Casimir inequalities for a spin-(½, ½, ½, 3/2, 3/2) Heisenberg strip with five sites, one triangle and two squares per cell

Each cell n ∈ ℤ has spins aₙ, bₙ, cₙ, dₙ and fₙ of lengths ½, ½, ½, 3/2 and 3/2 (ħ = 1), and

H = Σₙ [aₙ·bₙ + bₙ·cₙ + aₙ·cₙ + bₙ·dₙ + fₙ·bₙ₊₁ + cₙ·fₙ + dₙ·aₙ₊₁ + dₙ·fₙ].

Bound the ground-state energy per cell, e, in exact rationals by adding angular momenta.

Bounds and percentage ranges are rounded outwards (lower ends down, upper ends up), but a fraction's decimal after ≈ is rounded to the nearest. The gap and percentages come from the printed bounds.

Averaged over n, let x = ⟨aₙ·bₙ + bₙ·cₙ⟩/2, y = ⟨aₙ·cₙ⟩, z = ⟨bₙ·dₙ + fₙ·bₙ₊₁⟩/2, u = ⟨cₙ·fₙ + dₙ·aₙ₊₁⟩/2 and v = ⟨dₙ·fₙ⟩, so that e = 2x + y + 2z + 2u + v. A block here is two groups of spins, with one coupling inside each and one between them. The pairs in a group of total length A add up to [A(A + 1) − Σs(s + 1)]/2, and groups of lengths A ≥ B have a scalar product in [−B(A + 1), AB]. A block's lowest level, averaged over its images under the lattice's symmetries, is a linear inequality on the means, and a linear program combines these.

Single bonds give x ≥ −3/4, y ≥ −3/4, z ≥ −5/4, u ≥ −5/4 and v ≥ −15/4, so e ≥ −3/2 − 3/4 − 5/2 − 5/2 − 15/4 = −11.

Blocks of three spins:
- (a₁ + b₁ + c₁)² ≥ 3/4 (spin ½ or more) puts its three pairs' sum at or above (3/4 − 3×3/4)/2, so 2x + y ≥ −3/4 (the last optimum had −9/4).
- b₂·(f₁ + d₂) ≥ −½×(3 + 1), so z ≥ −1 (was −5/4).
- f₁·(c₁ + d₁) ≥ −3/2×(2 + 1), so u + v ≥ −9/2 (was −5).
Then e = (2x + y) + 2z + u + (u + v) ≥ −3/4 − 2 − 5/4 − 9/2 = −17/2 = −8.5. An optimal point is x = −1/4, y = −1/4, z = −1, u = −5/4, v = −13/4.

Blocks of four spins:
- d₁·(b₁ + f₁ + a₂) ≥ −3/2×(5/2 + 1), so z + u + v ≥ −21/4 (was −11/2).
Then e = (2x + y) + z + (z + u + v) + u ≥ −3/4 − 1 − 21/4 − 5/4 = −33/4 = −8.25. An optimal point is x = −1/4, y = −1/4, z = −1, u = −5/4, v = −3. Such blocks of five or six gain nothing in x, y, z, u and v alone.

Bring in the uncoupled p = ⟨bₙ·fₙ + dₙ·bₙ₊₁⟩/2 and q = ⟨aₙ·fₙ + dₙ·cₙ₊₁⟩/2, which must cancel in the end:
- With a₁ + b₁ + f₁ of length ½, 3/2 or 5/2, 5 c₁·(a₁ + b₁ + f₁) + a₁·b₁ + a₁·f₁ + b₁·f₁ is at least −15/4 − 9/4 = −6, −25/4 − 3/4 = −7 or −35/4 + 7/4 = −7, so 6x + 5y + 5u + p + q ≥ −7.
- b₂·(f₁ + a₂ + d₂) ≥ −½×(7/2 + 1), so x + 2z ≥ −9/4.
- With a₁ + b₁ of length 0 or 1, −2 f₁·(a₁ + b₁) + 3 a₁·b₁ is at least 0 − 9/4 = −9/4 or −3 + 3/4 = −9/4, so 3x − 2p − 2q ≥ −9/4.
Then e = (1/5)(6x + 5y + 5u + p + q) + (1/2)(x + 2z) + (1/10)(3x − 2p − 2q) + (z + u + v) ≥ −7/5 − 9/8 − 9/40 − 21/4 = −8. An optimal point is x = −1/4, y = −1/6, z = −1, u = −13/12, v = −19/6, p = 5/12, q = 1/3.

All two-group blocks of up to six among seven consecutive spins (ordered a₁, b₁, c₁, d₁, f₁, a₂, …), with 18 unknowns, give e ≥ −7.8208 from 15 inequalities, a separate certificate that is not printed. The uncoupled p and q were picked with hindsight, by trying subsets of the means in this program's certificate.

From above, take products of blocks in which two groups at full length are coupled to their least total spin. The projection theorem gives the moments, and a bond between blocks has their product. Periods of 1 and 2 cells were searched.
- Single spins, repeated every two cells: point a₁, c₁, d₁, b₂, f₂ up and b₁, f₁, a₂, c₂, d₂ down. Then x = −1/4, y = 1/4, z = −3/4, u = −3/4 and v = −9/4, so e ≤ −11/2 = −5.5.
- Pairs, repeated every two cells: couple f₂ with c₂ to total spin 1, pointing down, so that ⟨c₂·f₂⟩ = −5/4, ⟨fᶻ₂⟩ = −5/4 and ⟨cᶻ₂⟩ = 1/4; likewise d₂ with a₃, pointing up; point b₁, f₁, a₂ up and c₁, d₁, b₂ down. Then x = (−2×1/8 − 2×1/4)/4 = −3/16, y = 1/8, z = (−2×3/4 − 2×5/8)/4 = −11/16, u = (−2×3/4 − 2×5/4)/4 = −1 and v = (−9/4 − 25/16)/2 = −61/32, so e ≤ −177/32 ≈ −5.5313.
- Up to five spins, repeated every two cells: couple c₁ + d₁ + b₂ (spin 5/2) with f₁ + a₂ (spin 2) to total spin ½, pointing down, so that, for example, ⟨d₁·f₁⟩ = −63/20, ⟨c₁·f₁⟩ = −21/20, ⟨c₁·a₂⟩ = −7/20, ⟨dᶻ₁⟩ = −7/10, ⟨cᶻ₁⟩ = −7/30, ⟨fᶻ₁⟩ = 1/2 and ⟨aᶻ₂⟩ = 1/6; likewise c₂ + d₂ + b₃ with f₂ + a₃, pointing up. Then x = (−2×7/20 − 2×49/900)/4 = −91/450, y = 7/180, z = (−2×49/300 − 2×21/20)/4 = −91/150, u = −21/20 and v = −63/20, so e ≤ −3073/450 ≈ −6.8289.

Numerically, locally translation-invariant density matrices on 9 spins certify e ≥ −7.502 (2 s for the best cluster tried), and a matrix-product state of bond dimension 32 certifies e ≤ −7.396 (3 s). The gap between the rational bounds −7.8208 (from all two-group blocks) and −3073/450 is 0.992, about 13% of |e| ≈ 7.396. By the numerical bounds, the rational lower bound's own error is 32 to 43% of that gap.

The matrix-product state has x = −0.2621, y = 0.0742, z = −0.8148, u = −1.1337, v = −3.0499, p = 0.6051 and q = −0.2571 (uncertified). Its excess over −8 is the sum of each inequality's slack times its multiplier:

inequality | slack | multiplier | product
6x + 5y + 5u + p + q ≥ −7 | 0.4779 | 1/5 | 0.0956
x + 2z ≥ −9/4 | 0.3583 | 1/2 | 0.1792
3x − 2p − 2q ≥ −9/4 | 0.7677 | 1/10 | 0.0768
z + u + v ≥ −21/4 | 0.2516 | 1 | 0.2516

These products, from the rounded means, add up to 0.6032.

With coupling J on the v bonds, e = 2x + y + 2z + 2u + Jv. Leaving out the uncoupled pairs, the inequalities above give:

J | optimal x, y, z, u, v | e ≥
0 to 2 | −1/4, −1/4, −1, −5/4, −3 | −21/4 − 3J
2 to 4 | 0, −3/4, −3/4, −3/4, −15/4 | −15/4 − (15/4)J